The ³N terms of h¹² with contact repulsion: a test of Hund's first rule by pair counting

Twelve spin-½ fermions occupy the 22 states of one l = 5 shell, without spin–orbit coupling. With n_λ the number of pairs of orbital angular momentum λ,
H = 100 n₀ + 26 n₂ + 15 n₄ + 12 n₆ + 12 n₈ + 18 n₁₀,
scaled and rounded from a contact repulsion. Bound E, the lowest of the 338 ³N terms, and compare it with the term that Hund's rules pick.

Bounds are rounded outwards (lower ones down, upper ones up), the certificate's collected terms down, and the distance to Hund's term up. Gaps and percentages come from the printed numbers.

Hund's term ¹¹H occurs once and contains the determinant with m = 5, …, −5 up and m = 5 down. That has n₀ = 1/11, n₁ = 36/11, n₂ = 5/11, n₃ = 84/11, n₄ = 9/11, n₅ = 12, n₆ = 13/11, n₇ = 180/11, n₈ = 17/11, n₉ = 228/11 and n₁₀ = 21/11, so E(¹¹H) ≈ 100.27.

Minimizing ⟨H⟩ over mean n_λ ≥ 0, under conditions that every state obeys, bounds E from below. Of the 66 pairs, spin 1 makes Y = n₁ + n₃ + n₅ + n₇ + n₉ = S(S + 1)/2 + 3·12·10/8 = 46 triplets. L = 10 fixes X = 2 n₁ + 6 n₂ + 12 n₃ + 20 n₄ + 30 n₅ + 42 n₆ + 56 n₇ + 72 n₈ + 90 n₉ + 110 n₁₀ at 110 + 12·10·30 = 3710. So E ≥ 240.0, at n₆ = 51/5, n₇ = 46 and n₈ = 49/5. The squares of the charge and spin multipoles of rank k ≤ 10 can't be negative: G_k = 12 + 2 Σ R_k n_λ ≥ 0 and G′_k = 36 + 2 (Σ_(λ odd) − 3 Σ_(λ even)) R_k n_λ ≥ 0, with the 6j symbol R_k = 11(−1)^λ{5 5 λ; 5 5 k}. The ten holes form pairs too. In a channel of w = 2λ + 1 (singlet) or 3(2λ + 1) (triplet) states, reordering the operators counts h_λ = n_λ + w(1 − 2·12/22) ≥ 0 of them, so n₀ ≥ 1/11, n₁ ≥ 9/11, n₂ ≥ 5/11, n₃ ≥ 21/11, n₄ ≥ 9/11, n₅ ≥ 3, n₆ ≥ 13/11, n₇ ≥ 45/11, n₈ ≥ 17/11, n₉ ≥ 57/11 and n₁₀ ≥ 21/11. With v particles unpaired (the seniority), the quasi-spin Casimir gives n₀ = (12 − v)(12 − v)/44. The levels divide into 6 with v = 4, 44 with v = 6, 133 with v = 8 and 155 with v = 10, so n₀ ≤ 16/11.

Each step imposes the violated condition that raises the bound most. Only the closest runners-up are named, and bounds come from the unrounded minima.
1. Imposing n₁₀ ≥ 21/11 gives E ≥ 251.4, at n₆ = 694/55, n₇ = 46, n₈ = 301/55 and n₁₀ = 21/11. In its place, n₀ ≥ 1/11 would give 248.0, n₂ ≥ 5/11 would give 246.3 and n₄ ≥ 9/11 would give 242.4.
2. Imposing n₀ ≥ 1/11 gives E ≥ 259.4, at n₀ = 1/11, n₆ = 62/5, n₇ = 46, n₈ = 28/5 and n₁₀ = 21/11. In its place, n₂ ≥ 5/11 would give 257.8, n₄ ≥ 9/11 would give 253.9 and n₁ ≥ 9/11 would give no gain.
3. Imposing n₂ ≥ 5/11 gives E ≥ 265.8, at n₀ = 1/11, n₂ = 5/11, n₆ = 57/5, n₇ = 46, n₈ = 338/55 and n₁₀ = 21/11. In its place, n₄ ≥ 9/11 would give 261.9.
4. Imposing n₄ ≥ 9/11 gives E ≥ 268.2, at n₀ = 1/11, n₂ = 5/11, n₄ = 9/11, n₆ = 549/55, n₇ = 46, n₈ = 371/55 and n₁₀ = 21/11. In its place, n₁ ≥ 9/11 would give no gain.
5. Imposing n₁ ≥ 9/11 gains nothing, but moves the minimum to n₀ = 1/11, n₁ = 9/11, n₂ = 5/11, n₄ = 9/11, n₆ = 468/55, n₇ = 497/11, n₈ = 452/55 and n₁₀ = 21/11.
6. Imposing n₃ ≥ 21/11 gains nothing, but moves the minimum to n₀ = 1/11, n₁ = 9/11, n₂ = 5/11, n₃ = 21/11, n₄ = 9/11, n₆ = 314/55, n₇ = 476/11, n₈ = 606/55 and n₁₀ = 21/11.
7. Imposing n₅ ≥ 3 gains nothing, but moves the minimum to n₀ = 1/11, n₁ = 9/11, n₂ = 5/11, n₃ = 21/11, n₄ = 9/11, n₅ = 3, n₆ = 171/55, n₇ = 443/11, n₈ = 749/55 and n₁₀ = 21/11.
8. Imposing n₉ ≥ 57/11 gains nothing, but moves the minimum to n₀ = 1/11, n₁ = 9/11, n₂ = 5/11, n₃ = 21/11, n₄ = 9/11, n₅ = 3, n₆ = 494/55, n₇ = 386/11, n₈ = 426/55, n₉ = 57/11 and n₁₀ = 21/11.
9. G₂ = 12 + (390 n₀ + 351 n₁ + 277 n₂ + 176 n₃ + 60 n₄ − 55 n₅ − 149 n₆ − 198 n₇ − 174 n₈ − 45 n₉ + 225 n₁₀)/195 is −33.0 there. Imposing G₂ ≥ 0 gains nothing, but moves the minimum to n₀ = 1/11, n₁ ≈ 7.37, n₂ = 5/11, n₃ = 21/11, n₄ = 9/11, n₅ = 3, n₆ = 184/11, n₇ ≈ 11.30, n₉ ≈ 22.42 and n₁₀ = 21/11.
10. Imposing n₈ ≥ 17/11 gains nothing, but moves the minimum to n₀ = 1/11, n₁ ≈ 7.68, n₂ = 5/11, n₃ = 21/11, n₄ = 9/11, n₅ = 3, n₆ = 167/11, n₇ ≈ 11.85, n₈ = 17/11, n₉ ≈ 21.56 and n₁₀ = 21/11.
11. G₃ = 12 − (2730 n₀ + 2184 n₁ + 1232 n₂ + 129 n₃ − 805 n₄ − 1260 n₅ − 1036 n₆ − 168 n₇ + 924 n₈ + 1260 n₉ − 900 n₁₀)/1365 is −4.52 there. Imposing G₃ ≥ 0 gains nothing, but moves the minimum to n₀ = 1/11, n₁ = 419/66, n₂ = 5/11, n₃ = 21/11, n₄ = 9/11, n₅ ≈ 7.07, n₆ = 167/11, n₇ ≈ 8.13, n₈ = 17/11, n₉ ≈ 22.54 and n₁₀ = 21/11.
12. G₅ = 12 − (156 n₀ + 78 n₁ − 22 n₂ − 72 n₃ − 40 n₄ + 33 n₅ + 59 n₆ − 6 n₇ − 66 n₈ + 45 n₉ − 9 n₁₀)/78 is −17.5 there. Imposing G₅ ≥ 0 gains nothing, but moves the minimum to n₀ = 1/11, n₁ ≈ 4.48, n₂ = 5/11, n₃ = 21/11, n₄ = 9/11, n₅ ≈ 20.34, n₆ ≈ 2.85, n₇ ≈ 0.415, n₈ ≈ 13.88, n₉ ≈ 18.85 and n₁₀ = 21/11.
13. Imposing n₇ ≥ 45/11 gains nothing, but moves the minimum to n₀ = 1/11, n₁ ≈ 3.53, n₂ = 5/11, n₃ ≈ 5.34, n₄ = 9/11, n₅ ≈ 13.06, n₆ ≈ 7.11, n₇ = 45/11, n₈ ≈ 9.61, n₉ ≈ 19.98 and n₁₀ = 21/11.
14. G₄ = 12 + (234 n₀ + 156 n₁ + 36 n₂ − 69 n₃ − 107 n₄ − 60 n₅ + 36 n₆ + 96 n₇ + 36 n₈ − 108 n₉ + 36 n₁₀)/117 is −2.9 there. Imposing G₄ ≥ 0 gains nothing, but moves the minimum to n₀ = 1/11, n₁ ≈ 2.398, n₂ = 5/11, n₃ ≈ 9.451, n₄ = 9/11, n₅ = 225/52, n₆ ≈ 12.222, n₇ ≈ 8.498, n₈ ≈ 4.505, n₉ ≈ 21.325 and n₁₀ = 21/11.
15. G′₃ = 36 + (2730 n₀ − 728 n₁ + 1232 n₂ − 43 n₃ − 805 n₄ + 420 n₅ − 1036 n₆ + 56 n₇ + 924 n₈ − 420 n₉ − 900 n₁₀)/455 is −5.50 there. Imposing G′₃ ≥ 0 gives E ≥ 268.6, at n₀ = 1/11, n₁ ≈ 2.70, n₂ = 5/11, n₃ ≈ 8.58, n₄ = 9/11, n₅ ≈ 5.91, n₆ ≈ 11.20, n₇ ≈ 7.91, n₈ ≈ 5.46, n₉ ≈ 20.91 and n₁₀ ≈ 1.97. In its place, G′₇ (which was −0.89) would give 268.4.
Now all 31 hold. For a certificate, subtract the conditions with rounded multipliers, collect terms, and give all 66 pairs the lowest coefficient:
H ≥ H − 87.321 h₀ − 13.586 h₂ − 3.0408 h₄ − 1.5569 G₂ − 1.202 G₃ − 0.20759 G₅ − 0.70063 G₄ − 0.069507 G′₃ + 12.147 (Y − 46) − 0.043116 (X − 3710)
≥ −428.708 + 10.566 n₀ + 10.566 n₁ + 10.566 n₂ + 10.566 n₃ + 10.566 n₄ + 10.566 n₅ + 10.566 n₆ + 10.566 n₇ + 10.566 n₈ + 10.566 n₉ + 10.566 n₁₀
≥ −428.708 + 66·10.566 ≥ 268.6.

The best ³N vector in 3,483 determinants, with n_λ ≈ 0.09, 2.93, 0.69, 6.69, 2.31, 9.12, 5.36, 10.90, 7.31, 16.35, 4.24, gives E ≤ 290.1. Its excess of 21.5 over 268.6 comes from the certificate's terms (multiplier times value in the unrounded state), led by 1.202·3.82 for G₃ (21%), 3.0408·1.49 for h₄ (21%), 0.70063·4.62 for G₄ (15%), 1.5569·2.05 for G₂ (15%) and 13.586·0.234 for h₂ (15%). The linear program (9 ms) leaves a gap of 11% of 189.9, that vector's distance to ¹¹H. For O cubic in the fermion operators, O†O + OO† ≥ 0 has no three-body part. These T1 and T2 conditions (0.2 s) raise the bound to 281.4 (gap 4.6%).
So 181.1 ≤ E − E(¹¹H) ≤ 189.9, with the lower bound from the run with T1 and T2, whose own certificate isn't printed. The ³N terms obey Hund's first rule, as the sum rules already show.

Lower and upper bounds on the lowest term of each of these types, measured from ¹¹H:
term | how many | linear program | + T1, T2 | at most
³I | 339 | 167.9 | 179.0 | 186.5
³K | 372 | 167.9 | 179.4 | 186.8
³L | 360 | 167.9 | 179.9 | 187.7
³M | 369 | 167.9 | 180.4 | 187.7
³N | 338 | 168.3 | 181.1 | 189.9
³O | 328 | 169.3 | 181.7 | 191.8
³Q | 287 | 170.3 | 182.5 | 192.8
³R | 266 | 171.4 | 183.3 | 191.3
³T | 221 | 172.6 | 184.2 | 195.5